Is CuCl₂⁻ linear or bent?

Let ρ be the departure of the Cl–Cu–Cl angle of CuCl₂⁻ from 180°, in radians, and model the bend as motion in a whole plane with radius ρ. In cm⁻¹,

H = −0.434∇² + V, V = 7011ρ² − 1170ρ⁴ + 510ρ⁶.

V (with its sixth-order term set by hand, so that it rises far out) was fitted to MP2/def2-TZVPPD energies along a relaxed scan to ρ = 0.8 (rms error 4 cm⁻¹), and K = 0.434 comes from the mass-weighted length of that path's inner part; the rounded numbers define H. Its levels E(n, ℓ) have n radial nodes and angular momentum ℓ. Bound γ = 1 − 4[E(0,1) − E(0,0)]/[E(1,0) − E(0,0)], which is −1 for a harmonic linear molecule and +1 for a rigidly bent one. All claims are about this model, not about experiment.

Bounds, including derived ones, are rounded outwards (lower ones down, upper ones up). Slacks come from the printed numbers.

V is lowest at 180°, with harmonic quantum 2√(0.434·7011) = 110.3. Put t = ρ². The uncertainty relation in sector ℓ is ⟨−∇²⟩⟨t⟩ ≥ (ℓ + 1)², so a line under V(t) gives a bound. V exceeds its tangent at t = b by (−1170 + 1020b + 510t)(t − b)², which is nonnegative only for b ≥ 1.14. For ℓ = 0, b = 1.1471 gives −0.06 + 2√(0.434·6340.0188), so E(0,0) ≥ 104.8. For ℓ = 1, b = 1.1471 gives −0.06 + 4√(0.434·6340.0188), so E(0,1) ≥ 209. For ℓ = 2, b = 1.1471 gives −0.06 + 6√(0.434·6340.0188), so E(0,2) ≥ 314.

From above, the radial function ρ^p exp(−kt) has ⟨tʲ⟩ = (p + 1)…(p + j)/(2k)ʲ and kinetic energy 2Kk(1 + ℓ²/p), or 2Kk at ℓ = 0. For ℓ = 0, p = 0 and k = 63.4 give kinetic energy 55.03120 and ⟨V⟩ = 55.29180 − 0.14554 + 0.00150, so E(0,0) ≤ 110.1790. For ℓ = 1, p = 1 and k = 63.3 give kinetic energy 109.88880 and ⟨V⟩ = 110.75829 − 0.43800 + 0.00603, so E(0,1) ≤ 220.2152. For ℓ = 2, p = 2 and k = 63.2 give kinetic energy 164.57280 and ⟨V⟩ = 166.40032 − 0.87877 + 0.01515, so E(0,2) ≤ 330.1096.

Barta's bound, the least local energy Hψ/ψ of a nodeless radial function, can follow the shape of V. The function exp(−45.707044t)(1 + 0.296t)^(−60) has local energy

(110.179 + 65.2517t + 6.18364t² + 113.876t³ + 199.409t⁴ + 44.6842t⁵)/(1 + 0.296t)²,

which dips to 110.17879 at t = 0 and 110.17879 at t = 0.015. The table gives its minimum, checked by Sturm's theorem, and each bound's slack, which is its distance to the opposite bound in the last row of the final table, relative to the zero-point energy 110.2.

ℓ | Barta's function | bound | slack | slack of the tangent | slack from above
0 | exp(−45.707044t)(1 + 0.296t)^(−60) | 110.1787 | 0.00020% | 4.9% | 8.2×10⁻⁵%
1 | ρ exp(−51.5185t)(1 + 0.441t)^(−27) | 220.2133 | 0.0015% | 10% | 0.00019%
2 | ρ² exp(−46.8493t)(1 + 0.318t)^(−52) | 330.1072 | 0.0018% | 15% | 0.00035%

E(1,0) has a node, so Barta's bound does not reach it. Write V = −77.76 + 6406.2ρ² + (54 + 510ρ²)(ρ² − 1.2)², and replace the square of R = ρ² − 1.2 by RPR ≤ R², where P projects on N states of the oscillator in front (and likewise for ρR, with ρ times those states), as Bazley and Fox do. That lowers every level and leaves a finite matrix. With Ritz values from above, in N + 2 states:

N | E(0,0) | E(0,1) | E(0,2) | E(1,0) | γ | time
1 | [110.06, 110.18] | [219.98, 220.22] | [329.74, 330.11] | [244, 330] | [−2.3, −0.9] | 10 ms
2 | [110.17878, 110.17892] | [220.21461, 220.21500] | [330.10847, 330.10922] | [329.53, 329.97] | [−1.0066, −1.0025] | 10 ms
3 | [110.17891, 110.17892] | [220.21499, 220.21500] | [330.10921, 330.10922] | [329.9665, 329.9677] | [−1.00259, −1.00257] | 20 ms
4 | [110.17891, 110.17892] | [220.21499, 220.21500] | [330.10921, 330.10922] | [329.96762, 329.96764] | [−1.00258, −1.00257] | 20 ms

So in this model CuCl₂⁻ is close to the linear limit. E(1,0) − E(0,2), which is zero for an oscillator, lies in [−0.14160, −0.14157].

Gaps and ratios use the printed bounds unless stated. Intermediate decimals and uncertified values are each rounded from full precision. The verdict uses the row N = 4.